Delsarte–Yudin bounds for 8 particles on the sphere S² with the flat-topped repulsion exp(−(r/1.2)⁸)

N = 8 classical particles lie on the unit sphere in ℝ³, and r is the chord between two. The energy E sums exp(−(r/1.2)⁸) over all 28 pairs, and E₀ is its minimum. Particles may coincide.

Bounds are rounded outwards (lower ones down, upper ones up). Gaps and the slack on the trial come from the printed bounds, and shares of the slack are rounded so that they add up.

Write exp(−(r/1.2)⁸) as f(t), with t = x·y = 1 − r²/2. The zonal polynomials of S² are P₁ = t, P₂ = (3t² − 1)/2, P₃ = (5t³ − 3t)/2, P₄ = (35t⁴ − 30t² + 3)/8, P₅ = (63t⁵ − 70t³ + 15t)/8, … By the addition theorem, each structure factor S_k = 1 + (1/4) Σ_pairs P_k(t) is a sum of squares. For h = Σ c_k P_k,
E = 32 c₀ − 4 h(1) + Σ_pairs (f − h) + 4 Σ_(k≥1) c_k S_k,
so E₀ ≥ 32 c₀ − 4 h(1) if h ≤ f and c₁, c₂, … ≥ 0. Numerically f = 0.326 + 0.634 P₁ + 0.337 P₂ − 0.126 P₃ − 0.250 P₄ − 0.0520 P₅ + 0.112 P₆ + … The negative P₃ term rules out h = f.

Linear programs find h, and interval arithmetic proves h ≤ f. The dual optimum (uncertified) gives a particle w partners at each contact point t, and its first negative S_k shows the least degree worth trying next.
degree | t (w) with w ≥ 0.01 | f(t) | lower bound | next S_k ≤ −0.002 (k ≤ 30) | seconds
1 | −0.143 (7) | 0.002 | 0.04 | S₂ = −2.3 | 0.1
2 | −1 (1.4), 0.036 (5.3), 1 (0.23) | <10⁻¹², 0.04, 1 | 1.794 | S₃ = −0.47 | 0.04
3 | −1 (1.3), 0 (5.3), 1 (0.33) | <10⁻¹², 0.024, 1 | 1.849 | – | 0.08

The best of 300 descents puts the particles on 6 sites, to within r = 0.02: 2 sites holding 2 and 4 sites holding 1. Pairs of sites lie at t = −0.998 (×2), −0.997 (×1), −0.052 (×1), −0.026 (×4), −0.003 (×2), 0.028 (×4), 0.059 (×1). Its S_k start 0.19, 0.13, 0.36, 4.7, 0.16, 1.1. Its verified energy gives 1.849 ≤ E₀ ≤ 2.461. Relative to the upper bound, the gap is 98% at degree 1, 27% at 2 and 25% at 3.

A short certificate is exactly
h = 0.179 + 0.5 P₁ + 0.32 P₂,
with h ≤ f proved on 11 subintervals. It has h(1) = 0.999 against f(1) = 1, so E₀ ≥ 1.732. Its slack on the trial is 0.729. From unrounded values, the S_k supply 73.5% of that, including S₁ (51.2%) and S₂ (22.3%). The table shares out the rest, assigning the trial's pairs to the nearest local minimum of f − h.
t | P₁, P₂ | f | h | pairs | share of slack
−1 | −1, 1 | <10⁻¹² | −0.001 | 5 | 1.2%
0.036 | 0.036, −0.498 | 0.040 | 0.038 | 21 | 25.0%
1 | 1, 1 | 1.000 | 0.999 | 2 | 0.3%

The same h gives E₀ ≥ 0.0895N² − 0.4995N for every N.
N | lower | trial's sites × occupancy | upper
6 | 0.2250 | 6×1 | 0.2905
7 | 0.889 | 1×2 + 5×1 | 1.368
8 | 1.732 | 2×2 + 4×1 | 2.461
9 | 2.754 | 3×2 + 3×1 | 3.571
10 | 3.955 | 4×2 + 2×1 | 4.734

Must particles come close? If all pairs have r ≥ r₀, h ≤ f is only needed there, and degree 30 gives E ≥ 2.077 for r₀ = 0.4, E ≥ 2.232 for r₀ = 0.5 and E ≥ 2.459 for r₀ = 0.6. The upper bound isn't exceeded, so this decides nothing.